The best shape of cluster for the t–J model on the sodalite net at n = 1/2

Spin-½ electrons move on an infinite three-dimensional lattice with sites A, B, C, D, E and F in each cell, and the operators c are projected so that no site is doubly occupied. Each cell's bonds, with the far end's cell offset in brackets, are A–B, A–C, B–D, C–E, D–F, E–F, A–E(1,0,0), B–F(1,0,0), C–B(0,1,0), E–D(0,1,0), D–A(0,0,1), F–C(0,0,1). Each site has four bonds.

  H = Σ_bonds [−t T_ij + J(S_i·S_j − (1/4) n_i n_j)],

with T_ij = Σ_σ (c†_iσ c_jσ + h.c.), n_i = n_i↑ + n_i↓ and S_i the spin at i. Here t = 1 and J = 0.4. There are n = 1/2 electrons per site, or 3 per cell, and e is the ground-state energy per site.

Which of these clusters of six sites gives the highest lower bound on e? Sites are named by position, so B100 is site B of cell (1,0,0).
  (a) A000 B000 C000 D000 E000 D010
  (b) A000 B000 C000 D000 E000 F100
  (c) A000 B000 C000 D000 E000 E100
  (d) A000 C000 A010 B010 D010 F110
  (e) A000 B000 C000 E000 B010 E100
  (f) A000 B000 C000 E100 F100 C101
  (g) A000 B000 C000 D000 E100 F100
  (h) A000 B000 C100 E100 F100 D110
  (i) A000 B000 C000 D000 E000 F000

Bounds are rounded outwards (lower ones down, upper ones up). Gaps come from the printed numbers.

Averaging a ground state over the lattice's symmetries keeps its energy and gives equivalent terms equal means. All sites are equivalent. So if a cluster operator h has the same total coefficient, for each type of term, as one cell of H − μ Σ n_i, then 6e − 3μ = ⟨h⟩, which is at least the lowest level λ of h over all sectors of particle number and Sᶻ. Each bound has its own best μ, and a cluster's means refer to a mixture of the lowest states of h with the right density. A cell has twelve bonds, so with the sites numbered as listed, equal weights are:
cluster | bonds | shape | weight of a bond | of a site
(a) | 12 13 24 35 56 | path | 12/5 | 1
(b) | 12 13 24 26 35 | tree | 12/5 | 1
(c) | 12 13 16 24 35 | tree | 12/5 | 1
(d) | 12 24 34 45 46 | tree | 12/5 | 1
(e) | 12 13 16 34 35 | tree | 12/5 | 1
(f) | 12 13 14 25 45 56 | 4-ring, two dangling sites | 2 | 1
(g) | 12 13 15 24 26 56 | 4-ring, two dangling sites | 2 | 1
(h) | 12 14 25 34 45 46 | 4-ring, two dangling sites | 2 | 1
(i) | 12 13 24 35 46 56 | 6-ring | 2 | 1

Upper bounds come from trial states. Uncorrelated sites, filled at random, have energy −0.05. A Fermi sea with one fixed spin direction on each site (a net spin of 0.25 per site) gives e ≤ −0.8274. Separate rods holding 7/9 of the bonds, in matrix-product states of bond dimension 120, give e ≤ −0.8445. A gap is the distance from a lower bound to −0.8445, relative to the energy −0.05 + 0.8445 = 0.7945 gained over the uncorrelated sites.

Each bound is at its best μ. N lists the particle numbers in one optimal mixture, with uncertified probabilities.
cluster | equal weights | optimized weights | gap | N | seconds
(a) | −1.4765 | −1.4211 | 73% | 3 | 0.1
(b) | −1.4187 | −1.3531 | 64% | 2 (0.06), 3 (0.88), 4 (0.06) | 0.2
(c) | −1.4588 | −1.3373 | 62% | 3 | 0.1
(d) | −1.3745 | −1.2516 | 51% | 2 (0.056), 3 (0.888), 4 (0.056) | 0.2
(e) | −1.3538 | −1.3053 | 58% | 3 | 0.1
(f) | −1.3297 | −1.3103 | 59% | 3 | 0.1
(g) | −1.3326 | −1.2617 | 53% | 2 (0.027), 3 (0.946), 4 (0.027) | 0.1
(h) | −1.2916 | −1.2455 | 50% | 2 (0.017), 3 (0.966), 4 (0.017) | 0.1
(i) | −1.3334 | −1.3334 | 62% | 3 | <0.1

Cluster (h) is best either way. Reweighting helps (d) most, by 0.1229.

The weights of (a), at μ = −0.39, round to
  h = −5.97(T_12 + T_35)/2 − 3.96 T_13 − 2.07(T_24 + T_56)/2 + 2.09(S_1·S_2 + S_3·S_5)/2 + 1.18 S_1·S_3 + 1.53(S_2·S_4 + S_5·S_6)/2 − 0.66(n_1 n_2 + n_3 n_5)/2 − 0.5 n_1 n_3 − 0.04(n_2 n_4 + n_5 n_6)/2 + 1.53(n_1 + n_3)/2 + 0.84(n_2 + n_5)/2 − 0.03(n_4 + n_6)/2.
With 0, 1, 2, … electrons the lowest levels are about 0.00, −4.93, −6.89, −7.356, −7.31, −5.75, −1.18. The proved minimum gives e ≥ [−7.3565 − 0.39 × 3]/6 ≥ −1.4211.

The weights of (d), at μ = −0.12, round to
  h = −1.19 T_12 − 3.32 T_24 − 7.49(T_34 + T_45 + T_46)/3 + 1.96 S_1·S_2 + 2.45 S_2·S_4 + 0.39(S_3·S_4 + S_4·S_5 + S_4·S_6)/3 − 1.02 n_1 n_2 − 0.12 n_2 n_4 − 0.06(n_3 n_4 + n_4 n_5 + n_4 n_6)/3 + 0.95 n_1 + 1.18 n_2 − 1.61(n_3 + n_5 + n_6)/3 + 0.2 n_4.
The levels are about 0.00, −5.39, −7.156, −7.153, −7.146, −7.130, −2.80. The proved minimum gives e ≥ [−7.1560 − 0.12 × 3]/6 ≥ −1.2527. A separate certificate, not shown, has less rounded coefficients, and its own minimum over all particle numbers gives −1.2516.

For (h), at μ = −0.1, h is the sum over rows of the coefficient times the average of the operators.
operators | equal share | mean at equal shares (uncertified) | optimized coefficient, rounded
T_ij, total −12:
  T_12, T_25 | 1/3 | 0.68 | −2.18
  T_14, T_45 | 1/3 | 0.52 | −5.67
  T_34, T_46 | 1/3 | 0.59 | −4.15
S_i·S_j, total 4.8:
  S_1·S_2, S_2·S_5 | 1/3 | −0.11 | 1.38
  S_1·S_4, S_4·S_5 | 1/3 | −0.06 | 1.32
  S_3·S_4, S_4·S_6 | 1/3 | −0.08 | 2.1
n_i n_j, total −1.2:
  n_1 n_2, n_2 n_5 | 1/3 | 0.16 | −3.75
  n_1 n_4, n_4 n_5 | 1/3 | 0.22 | 0.06
  n_3 n_4, n_4 n_6 | 1/3 | 0.18 | 2.49
n_i, total 0.6:
  n_1, n_5 | 1/3 | 0.51 | 1.13
  n_2 | 1/6 | 0.53 | 2.07
  n_3, n_6 | 1/3 | 0.46 | −1.57
  n_4 | 1/6 | 0.53 | −1.03
The levels are about 0.00, −5.58, −7.176, −7.173, −7.169, −6.97, −2.56. The proved minimum gives e ≥ [−7.1762 − 0.1 × 3]/6 ≥ −1.2461. A separate certificate with less rounded coefficients gives −1.2455. Equal weights let ⟨T_12⟩ exceed ⟨T_14⟩ by 0.16, and the optimum brings both to about 0.57.

The gap 0.4010 of (h) splits among the terms of H by the difference of their uncertified means:
term | coefficient per site | mean in the bound | in the best trial state | part of the gap
T_ij | −2 | 0.572 | 0.385 | 0.374
S_i·S_j | 0.8 | −0.079 | −0.040 | 0.031
n_i n_j | −0.2 | 0.189 | 0.210 | −0.004

Two shapes can share H, each adding its own λ. Pairing (h) with (a), (b), (c), (d), (e), (f), (g) or (i) gains nothing at this precision.

Result: −1.2455 ≤ e ≤ −0.8445, a gap of 50%. The lower bound comes from the separate certificate for cluster (h). The best mean-field energy found, −0.8274, is too high by 0.0171 to 0.4181.

With J set to zero, the optimized bounds become (a) −1.3334, (b) −1.2735, (c) −1.2618, (d) −1.1690, (e) −1.2167, (f) −1.2288, (g) −1.1983, (h) −1.1545 and (i) −1.3334, so the lead is unchanged.